One electron in LiH₂⁴⁺, with neighbouring nuclei 0.8 bohr apart

Nuclei of charges 3, 1 and 1 are fixed with the last two 0.8 bohr from the first, at 120°. In atomic units and in the continuum, an electron has h = −∇²/2 − Σ Zₖ/rₖ. Bound its lowest level E.

Final and intermediate bounds are rounded outwards (lower ones down, upper ones up), with their coefficients and those of P rounded in the safe direction and distances between nuclei down. Gaps come from the printed bounds.

1. The united atom. With kinetic shares 3/5, 1/5, 1/5, h is an average of atoms of charge 5, so E ≥ −5²/2 = −12.5.

2. One function on each nucleus. With K = (κ² − ∇²)/2, each 1/rₖ is K/κ on e^(−κrₖ) and at most K/(2κ) on its K-orthogonal complement (Coulomb Sturmians). In K's inner product their normalized overlap is S = (1 + κd)e^(−κd) at distance d. So h's nth level is at least −κ²/2 if Σ Zₖ + λₙ ≤ 2κ, where λₙ is the nth largest eigenvalue of SₖₗZₗ.
At κ = 4.06, S is at most 0.1651 (d = 0.8) and 0.0239 (d = 0.8√3), and λ₁ is at most the largest row sum with the weights 1, 0.24, 0.24:
nucleus 1: 3 + 0.48·0.1651 ≤ 3.080
nuclei 2 and 3: 1 + (3·0.1651 + 0.24·0.0239)/0.24 ≤ 3.088
As 5 + 3.088 ≤ 2·4.06, E ≥ −4.06²/2 ≥ −8.242.

3. Sharing between pairs of nuclei. Take a charge 1 from each end of 1–2, 1–3, and share the kinetic energy in proportion to charge. That makes h an average of diatomics h′ with charges 5/2 and 5/2, and of atoms of charge 5 with weight 1/5. Let R be a diatomic's length, and r₁ and r₂ the distances to its ends. Put ξ = (r₁ + r₂)/R, η = (r₂ − r₁)/R, x = η² and ψ = (ξ + c)^σ·e^(−pξ)P(x), with σ = 5R/(2p) − 1. Then h′ψ/ψ + 2p²/R² = (GP/P − f)/(2r₁r₂), where y = 1/(ξ + c),
f = σ[2pc + σ + 1 − 2(p(c² − 1) + cσ)y + (σ − 1)(c² − 1)y²] and GP = (1 − x)(p²P − 2P′ − 4xP″) + 4xP′.
By Barta's inequality, P > 0 and GP ≥ P·max f prove that h′ is at least −2p²/R². P comes from the power series, and a polynomial is nonnegative on [0, 1] if its coefficients' running sums are.
R = 0.8, p = 1.49: σ = 4/2.98 − 1 ≈ 0.34228, and c = 0.9 gives f ≤ 1.378 − 0.017y + 0.043y² ≤ 1.381 for 0 < y ≤ 1/1.9. P = 1 + 0.41x + 0.05x² has GP − 1.381P = 0.0191 − 0.016069x + 0.131714x² − 0.111005x³, with running sums 0.0191, 0.003031, 0.134745, 0.02374. So h′ ≥ −2·1.49²/0.8² ≥ −6.938.
Hence E ≥ −0.2·(25/2) − 0.8·6.938 ≥ −8.051.

4. A ball around each nucleus. For any vector field F, −∇² ≥ div F − F². Take F outward, of size Z(1 − x²) with x = r/a, in disjoint balls of radius a, and zero outside. In a ball that leaves the potential −W, with W ≤ Z²(1 − x²)²/2 + 2Zx/a + Σ Zₖ/(dₖ − ax), summed over the other nuclei at distances dₖ. That sum is convex, so it lies below its chord. The resulting quartic is convex for x ≥ 0.6, and below that x² − x⁴/2 ≥ 0.82x². Outside the balls the attraction is harmonic, so it peaks on a surface, where it's below W. Hence E ≥ −max W.
Nucleus 1, a = 0.52: the chord runs from 2/0.8 = 2.5 to 2/0.28 ≤ 7.143, so
W ≤ 7 + 16.19x − 9x² + 9x⁴/2 ≤ max(7 + 0.6·16.19 − 0.36·7.38, 18.69) = 18.69.
Nuclei 2 and 3, a = 0.28: the chord runs from 3/0.8 + 1/1.385 ≤ 4.473 to 3/0.52 + 1/1.105 ≤ 6.675, so
W ≤ 4.973 + 9.345x − x² + x⁴/2 ≤ max(4.973 + 0.6·9.345 − 0.36·0.82, 13.818) = 13.818.
So E ≥ −18.69.

5. A trial state. Put e^(−s) at nucleus 1, with s = 3.1r. Its kinetic energy is (1/2)·3.1², and its potential is 3.1·v(s), with v = 1/s − (1/s + 1)e^(−2s).
Charge 3 at the centre: v = 1.
Charge 2 at distance 0.8: s = 2.48 and v ≥ 0.39338.
So E ≤ (1/2)·3.1² − 3.1·(3 + 2·0.39338) ≤ −6.933.

Result: −8.051 ≤ E ≤ −6.933. Relative to the trial state's total binding, 6.933, the gaps are 80.3% (united atom), 18.9% (Sturmians), 16.1% (pairs of nuclei) and 170% (balls). A Gaussian basis gives −6.995 (uncertified), 1.056 above the lower bound and 0.062 below the upper. The nuclei repel by 6/0.8 + 1/(0.8√3) ≥ 8.221, so the total is at least 0.17, above the −9/2 of separated nuclei.

Second case. Nuclei of charges 3, 1 and 1 are fixed with the last two 1.2 bohr from the first, at 120°.

1. The united atom. As in the last case.

2. One function on each nucleus.
At κ = 4.01, S is at most 0.0473 (d = 1.2) and 0.0023 (d = 1.2√3), and λ₁ is at most the largest row sum with the weights 1, 0.071, 0.071:
nucleus 1: 3 + 0.142·0.0473 ≤ 3.007
nuclei 2 and 3: 1 + (3·0.0473 + 0.071·0.0023)/0.071 ≤ 3.001
As 5 + 3.007 ≤ 2·4.01, E ≥ −4.01²/2 ≥ −8.041.

3. A ball around each nucleus.
Nucleus 1, a = 0.78: the chord runs from 2/1.2 ≤ 1.667 to 2/0.42 ≤ 4.762, so
W ≤ 6.167 + 10.79x − 9x² + 9x⁴/2 ≤ max(6.167 + 0.6·10.79 − 0.36·7.38, 12.457) = 12.457.
Nuclei 2 and 3, a = 0.42: the chord runs from 3/1.2 + 1/2.078 ≤ 2.982 to 3/0.78 + 1/1.658 ≤ 4.450, so
W ≤ 3.482 + 6.230x − x² + x⁴/2 ≤ max(3.482 + 0.6·6.230 − 0.36·0.82, 9.212) = 9.212.
So E ≥ −12.457.

4. A trial state. Put e^(−s) at nucleus 1, with s = 3r. Its kinetic energy is (1/2)·3², and its potential is 3·v(s), with v = 1/s − (1/s + 1)e^(−2s).
Charge 3 at the centre: v = 1.
Charge 2 at distance 1.2: s = 3.6 and v ≥ 0.27682.
So E ≤ (1/2)·3² − 3·(3 + 2·0.27682) ≤ −6.160.

Result: −8.041 ≤ E ≤ −6.160. Relative to the trial state's total binding, 6.160, the gaps are 103% (united atom), 30.5% (Sturmians) and 102% (balls). The nuclei repel by 6/1.2 + 1/(1.2√3) ≥ 5.481, so the total is at least −2.56, above the −9/2 of separated nuclei.

Third case. Nuclei of charges 3, 1 and 1 are fixed with the last two 1.65 bohr from the first, at 120°.

1. The united atom. As in the last case.

2. One function on each nucleus.
At κ = 4.02, S is at most 0.0101 (d = 1.65) and 0.0002 (d = 1.65√3), and λ₁ is at most the largest row sum with the weights 1, 0.015, 0.015:
nucleus 1: 3 + 0.03·0.0101 ≤ 3.001
nuclei 2 and 3: 1 + (3·0.0101 + 0.015·0.0002)/0.015 ≤ 3.021
As 5 + 3.021 ≤ 2·4.02, E ≥ −4.02²/2 ≥ −8.081.

3. A ball around each nucleus.
Nucleus 1, a = 1.0725: the chord runs from 2/1.65 ≤ 1.213 to 2/0.5775 ≤ 3.464, so
W ≤ 5.713 + 7.846x − 9x² + 9x⁴/2 ≤ max(5.713 + 7.846²/(4·7.38), 9.059) = 9.059.
Nuclei 2 and 3, a = 0.5775: the chord runs from 3/1.65 + 1/2.857 ≤ 2.169 to 3/1.0725 + 1/2.2795 ≤ 3.236, so
W ≤ 2.669 + 4.531x − x² + x⁴/2 ≤ max(2.669 + 0.6·4.531 − 0.36·0.82, 6.7) = 6.7.
So E ≥ −9.059.

4. A trial state. Put e^(−s) at nucleus 1, with s = 3r. Its kinetic energy is (1/2)·3², and its potential is 3·v(s), with v = 1/s − (1/s + 1)e^(−2s).
Charge 3 at the centre: v = 1.
Charge 2 at distance 1.65: s = 4.95 and v ≥ 0.20195.
So E ≤ (1/2)·3² − 3·(3 + 2·0.20195) ≤ −5.711.

Result: −8.081 ≤ E ≤ −5.711. Relative to the trial state's total binding, 5.711, the gaps are 119% (united atom), 41.5% (Sturmians) and 58.6% (balls). The nuclei repel by 6/1.65 + 1/(1.65√3) ≥ 3.986, so the total is at least −4.095, above the −9/2 of separated nuclei.